Weighted clusters for the spin-1/2 Heisenberg model on a partly triangle-decorated martini lattice, J = (0.6, 0.2, 1)

Spins 1/2 sit on the infinite martini lattice with an extra site joined to both ends of each bond of one kind. Its 2D cell has seven sites (A1 to A3, B, C1 to C3), and B(0,−1) is B shifted by (0,−1) cells. Each cell's twelve bonds form three symmetry classes:
class 1, J₁ = 0.6: A1–A2, A1–A3, A2–A3 (original bonds, making triangles)
class 2, J₂ = 0.2: A1–C1, A1–C2, A2–C1, A2–C3, A3–C2, A3–C3 (making hexagons)
class 3, J₃ = 1: A1–B(0,−1), A2–B, A3–B(−1,0) (original bonds, making three-arm stars)
H = Σ J Sᵢ·Sⱼ counts each bond once, with ħ = 1. Bound the ground-state energy per site, e.

Bounds are rounded outwards (lower ones down, upper ones up). Unless stated otherwise, gaps and percentages come from the printed numbers.

Let c₁, c₂, c₃ be the means of ⟨S·S⟩ over each class. Then e = (9/35)c₁ + (6/35)c₂ + (3/7)c₃. Adding angular momenta shows 3c₃ ≥ −5/4 on a three-arm star (B, A2, A1(0,1), A3(1,0)), 3c₁ ≥ −3/4 on a triangle (A1, A2, A3) and c₁ + 2c₂ ≥ −3/4 on a triangle (A1, A2, C1). Multiplying by 1/7, 2/35 and 3/35 and summing gives e ≥ −0.2858.

Any state bounds e from above. These repeat a unit along the given cell vectors, perhaps with commuting or disjoint gates on top, so that interval arithmetic can evaluate them on the infinite lattice.
optimized unit | repeated by | e ≤
21 unentangled spins | (1,1) (1,−2) | −0.1607
21 spins with 36 commuting gates exp(−iθSᶻSᶻ), one a bond, in local axes | (1,1) (1,−2) | −0.2300
one 11-site and one 10-site cluster | (1,1) (1,−2) | −0.2266
one 11-site and one 10-site cluster joined by three 4-site gates | (1,1) (1,−2) | −0.2370

For Anderson's cluster bound, spread one cell's total couplings, 1.8 for c₁, 1.2 for c₂ and 3 for c₃, over the matching terms in a cluster, to make an operator W. Averaged over its symmetry copies, ⟨W⟩ = 7e in the ground state, so e ≥ λ/7 for its lowest eigenvalue λ. The weights can be tuned, and other terms added with weights that cancel over equivalent places, since neither changes that average. These are five of 46 clusters tried with tuned weights, each the best trade-off of bound and simplicity in its size range, except V, picked as a weaker contrast:
I, a class-2 bond with three of its four neighbours and one further site: A1, C1, A2, A3, B(0,−1), A3(1,−1)
II, A1 with its five neighbours and two further sites: A1, B(0,−1), A2, A3, C1, C2, A2(0,−1), A3(1,−1)
III, A1 with its five neighbours and five further sites: A1, B(0,−1), A2, A3, C3, C1, C2, A2(0,−1), A3(1,−1), B, B(−1,0)
IV, C1 with its two neighbours and ten further sites: C1, A1, A2, A3, B(−1,0), C2, C3, B, B(0,−1), A3(1,0), A3(1,−1), A1(0,1), A2(0,−1)
V, B with its three neighbours and nine further sites: B, A2, A1(0,1), A3(1,0), A1, A3, A1(1,0), A2(1,0), A2(0,1), A3(0,1), C2, C1(1,0), C3(0,1)

The table has certified lower bounds on e, with the number of free weights in brackets. The gap is from a row's best bound to the best trial state's energy, relative to that energy's magnitude, 0.2370.
cluster | sites | bonds by class | equal weights | tuned weights | added pair terms | added four-site terms | gap | seconds
I | 6 | 3+2+2 | −0.3482 | −0.2992 (4) | −0.2992 (5) | −0.2978 (7) | 26% | <0.1
II | 8 | 3+4+3 | −0.2885 | −0.2717 (3) | −0.2716 (4) | −0.2715 (6) | 15% | 0.2
III | 11 | 3+6+5 | −0.2836 | −0.2595 (5) | −0.2559 (14) | −0.2542 (141) | 7.3% | 26
IV | 13 | 3+6+7 | −0.2662 | −0.2567 (6) | −0.2542 (23) | not run | 7.3% | 2
V | 13 | 9+6+3 | −0.2935 | −0.2751 (1) | none free | none free | 16% | 1
On III, tuned weights close 52% of the gap from −0.2836, added pair terms 7.7% and added four-site terms 3.6%. The 11 sites of III beat the 13 of V by 0.0209.

Number the sites of IV from 1 to 13. Each row's terms share its weight evenly.
for | terms | equal weight | mean in a ground state of that W | tuned weight
c₁ | 2–3 | 0.6 | −0.311 | 0.63
c₁ | 2–4, 3–4 | 1.2 | −0.148 | 1.17
c₂ | 1–2, 1–3 | 0.4 | −0.147 | 0.45
c₂ | 2–6, 3–7 | 0.4 | −0.334 | 0.35
c₂ | 4–6, 4–7 | 0.4 | −0.048 | 0.4
c₃ | 2–9, 3–8 | 6/7 | −0.269 | 1.3
c₃ | 4–5 | 3/7 | −0.607 | 0.21
c₃ | 8–10, 9–11 | 6/7 | −0.465 | 0.75
c₃ | 8–12, 9–13 | 6/7 | −0.465 | 0.74
Equal weights let c₃ be −0.607 on 4–5 but −0.269 on the equivalent 2–9. Tuning gives these two terms the weights 0.21 and 0.65, and both means become −0.405 in a mixture of the tuned W's lowest states. For total Sᶻ = 1/2, 3/2, 5/2, 7/2, 9/2, W's lowest levels are −1.7964, −1.7964, −1.7519, −1.5984, −1.0735, and no other sector goes below the least of them. With these rounded weights, interval Cholesky factorization proves W ≥ −1.7964, so e ≥ −0.2567.

That optimum still tells apart operators that the lattice makes equivalent. Added terms equalize the sets (a), (b) and (c) in turn, each the best of up to four tried, using four of the 17 further free weights.
set | added terms | mean just before its turn | weight
(a) | S·S on 1–5 | −0.272 | −0.042
(a) | S·S on 6–8, 7–9 | −0.150 | 0.042
(b) | S·S on 2–10, 3–11 | −0.126 | −0.038
(b) | S·S on 4–12, 4–13 | −0.076 | 0.038
(c) | S·S on 2–11, 3–10 | 0.218 | −0.324
(c) | S·S on 2–13, 3–12 | 0.220 | −0.215
(c) | S·S on 10–12, 11–13 | 0.250 | 0.539
The nine earlier weights are now 0.633, 1.167, 0.398, 0.382, 0.42, 1.242, 0.226, 0.763, 0.769. With this rounding, W ≥ −1.7806, so e ≥ −0.2544, a gain of 0.0023. With unrounded weights, the three steps bring 16%, 5% and 79% of the gain. The table's −0.2542 comes from a separate certificate, with all 23 free weights tuned to seven decimals.

The best lower bound is the table's entry for III with added four-site terms, whose certificate isn't printed. So −0.2542 ≤ e ≤ −0.2370, which is 0.0763 to 0.0935 below the unentangled state's −0.1607. Diagonalizing 14 sites with periods (1,0) (1,−2) gives an uncertified −0.2405.
uncertified mean | optimum of cluster III | best trial state | difference × coefficient in e
c₁ | −0.1963 | −0.1721 | 0.0062
c₂ | −0.1822 | −0.1400 | 0.0072
c₃ | −0.4023 | −0.3938 | 0.0036
The last column adds up to 0.0170, which differs from cluster III's gap of 0.0172 owing to rounding.

Retuning cluster IV, without added terms, at other values of J₂ gives these bounds, beside its uncertified means:
J₂ | e ≥ | c₁ | c₂ | c₃
−0.4 | −0.2669 | −0.20 | 0.12 | −0.40
−0.2 | −0.2473 | −0.21 | 0.11 | −0.41
0 | −0.2315 | −0.22 | 0.0001 | −0.41
0.4 | −0.2907 | −0.17 | −0.22 | −0.40
0.6 | −0.3413 | 0.06 | −0.36 | −0.40
1 | −0.4709 | 0.12 | −0.39 | −0.39
Used as a trial state at another J₂, the original ground state has energy e + ((6/7)c₂)(J₂ − 0.2), which can't be below that row's bound. Since e ≤ −0.2370, J₂ = 0.6 gives c₂ ≥ (−0.3413 + 0.2370)/(12/35) ≥ −0.305 and J₂ = 0 gives c₂ ≤ (−0.2315 + 0.2370)/(−6/35) ≤ −0.032.